The quadrupole moment Θ_xx of HOSi from energy bounds alone

HOSi lies in the yz plane, with z pointing from O to Si and H on the +y side. It has O–H = 0.97 Å, O–Si = 1.67 Å and ∠HOSi = 119°. Ĥ is the Coulomb Hamiltonian of 9 electrons (14 more are frozen) in 8 orbitals: 7a′² 8a′² 2a″² 9a′² 10a′¹ of Hartree–Fock (ROHF) in cc-pVDZ, and the 3 virtual combinations closest to the STO-3G space. Its rounded integrals define a finite-basis problem, not the continuum one. Energies are in mEh, with totals counted from E(ROHF) = −364.351 Eh. The spin-averaged Fock levels are 7a′ −732 (59% on O), 8a′ −586 (80% on O), 2a″ −524 (92% on O), 9a′ −427 (80% on Si), 10a′ −82 (96% on Si), 3a″ 162 (92% on Si), 11a′ 413 (62% on Si) and 12a′ 593 (49% on H). Percentages are uncertified weights of orbitals on atoms and, below, of vectors in excitations i → a of the ROHF determinant (only the largest are listed).

ψ is the lowest of 1204 ²A′ states (in Cs), and A is the quadrupole moment Θ_xx, ½Σq(3x² − r²) over all charges q, about the centre of nuclear charge (in ea₀²). Operators are projected on these states. Enclose ⟨A⟩ in ψ from the concavity of the lowest energy of Ĥ + λA, using a sharp floor under the second level and these trial states, found anew at each λ in fixed orbitals: configuration interaction truncated by excitation rank. Bounds are rounded outwards. Widths are taken from the printed bounds; other table entries, intermediate steps and diagnostics use unrounded values.

As exceptions, the worked example's bounds on ⟨A⟩, its δ, each λ* and ratios quoted in the text come from the printed numbers. The Ritz bound U is rounded up, and Temple's L down.

Shell by shell, ROHF gives −15.371 (nuclei and frozen electrons) + 2×2.185 (7a′) + 2×2.253 (8a′) + 2×0.540 (2a″) + 2×2.250 (9a′) + 2.828 (10a′) ≈ 1.91. A's spectrum lies between A₋ = −10.5 and A₊ = 14.3. With ψ as a trial state, the lowest ²A′ level of Ĥ + λ(A − 1.9) obeys E₀(λ) ≤ E₀(0) + λ(⟨A⟩ − 1.9). So ⟨A⟩ is enclosed by a Ritz bound U ≥ E₀(0) and Temple's L = E − σ²/(β − E) ≤ E₀(±λ), where E and σ are a trial state's mean energy and spread. β is the second level (at λ = 0, 95% 9a′ → 10a′) rounded down, and is proved by an untimed Cholesky factorization after lifting the lowest state. λ is in mEh per ea₀².

CISDT (504 functions) has U = −46.9. At λ = 20, L = −58.71 − 50.579²/(161 + 58.71) ≈ −70.4, so ⟨A⟩ ≥ 1.9 + (−70.4 + 46.9)/20 ≈ 0.7. At λ = −20, L = −49.41 − 43.379²/(147 + 49.41) ≈ −59.0, so ⟨A⟩ ≤ 1.9 + (−46.9 + 59.0)/20 ≈ 2.6.
λ | E | σ | β | L | ⟨A⟩
−100 | −188.4 | 36.2 | −28 | −196.6 | ≤ 3.4
−50 | −78.4 | 38.7 | 102 | −86.8 | ≤ 2.7
−20 | −49.4 | 43.4 | 147 | −59.0 | ≤ 2.6
−10 | −46.4 | 45.1 | 156 | −56.5 | ≤ 2.9
−5 | −46.2 | 46.0 | 160 | −56.6 | ≤ 3.9
0 | −46.9 | 46.9 | 162 | −57.5 | –
5 | −48.5 | 47.8 | 163 | −59.4 | ≥ −0.6
10 | −51.0 | 48.7 | 164 | −62.1 | ≥ 0.3
20 | −58.7 | 50.6 | 161 | −70.4 | ≥ 0.7
50 | −104.1 | 56.8 | −20 | −142.5 | ≥ −0.1
100 | −432.2 | 179 | −307 | −688.4 | ≥ −4.6

Summed over excited states, the uncertified curvature −E₀″(0) is χ = 2×1.33²/375 (75% 2a″ → 3a″) + 2×1.60²/762 (30% 2a″ 9a′ → 3a″ 11a′) + 2×1.19²/775 (43% 7a′ → 11a′) + 2×1.04²/784 (26% 2a″ 10a′ → 3a″ 12a′) + … ≈ 0.0358. If the uncertainty δ = U − L(0) = 10.6 and χ stayed constant, ±λ would give a width of 2δ/λ + χλ, which is least, 1.7, at λ* = √(21.2/0.0358) ≈ 24. Of the actual 1.9, rounding aside, about 55% comes from the errors of L, 40% from curvature and the rest from the error of U. Upper bounds E cannot replace L: doing so at λ = ±0.2 would claim [1.6689, 1.6761], and miss the true 1.6653.

For each trial space, trying round λ in a range set by λ*, the excitation gap and A's spread, and with the width in units of 0.249, the distance from ROHF's 1.914 to the uncertified true 1.665:
trial | dimension | ms each | δ | λ* | best λ tried | lower | upper | width
ROHF | 1 | <0.1 | 420 | 150 | 20, −50 | A₋ | A₊ | 100
CIS | 20 | 0.5 | 420 | 150 | 20, −100 | A₋ | 10 | 82
CISD | 148 | 2 | 27 | 39 | 20, −50 | −0.3 | 3.4 | 15
CISDT | 504 | 24 | 11 | 24 | ±20 | 0.7 | 2.6 | 7.6
CISDTQ | 936 | 130 | 0.65 | 6.0 | ±5 | 1.44 | 1.88 | 1.8
CISDTQ5 | 1154 | 290 | 0.042 | 1.5 | ±2 | 1.60 | 1.73 | 0.52
CISDTQ56 | 1201 | 320 | 0.00038 | 0.15 | ±0.2 | 1.659 | 1.671 | 0.048

From CISDT to CISDTQ56, δ shrinks 29000-fold and the width 160-fold. The ROHF value, 1.9135, is first excluded by CISDTQ, and CISDTQ56 proves that correlation in this space lowers ⟨A⟩ by 0.242 to 0.255 ea₀². ⟨A⟩ is positive, as CISDT is the first to prove. Of the uncertified shift, −0.249, changes of occupation (chiefly 7a′ −0.020, 9a′ −0.032, 3a″ +0.040, 11a′ +0.016 and 12a′ +0.020) supply −0.067. The other −0.182 is off-diagonal, A_pq times the density matrix, with its largest terms from 2a″–3a″ (2×0.892×(−0.0597) ≈ −0.11), 9a′–11a′ (2×0.928×(−0.0211) ≈ −0.039) and 8a′–11a′ (2×0.441×(−0.0255) ≈ −0.022).

Varying O–Si, with new orbitals but λ kept near its best value above, CISDTQ56 gives:
O–Si | ROHF value | β − U | δ | λ | lower | upper
1.50 Å | 1.89 | 215 | 0.00046 | ±0.2 | 1.697 | 1.708
1.67 Å | 1.91 | 210 | 0.00038 | ±0.2 | 1.659 | 1.671
2.00 Å | 2.03 | 185 | 0.00021 | ±0.1 | 1.6426 | 1.6518
2.30 Å | 2.17 | 142 | 0.00015 | ±0.1 | 1.6442 | 1.6537
2.70 Å | 2.36 | 90 | 9.3×10⁻⁵ | ±0.1 | 1.563 | 1.575

So ⟨A⟩ falls at each step up to 2.00 Å.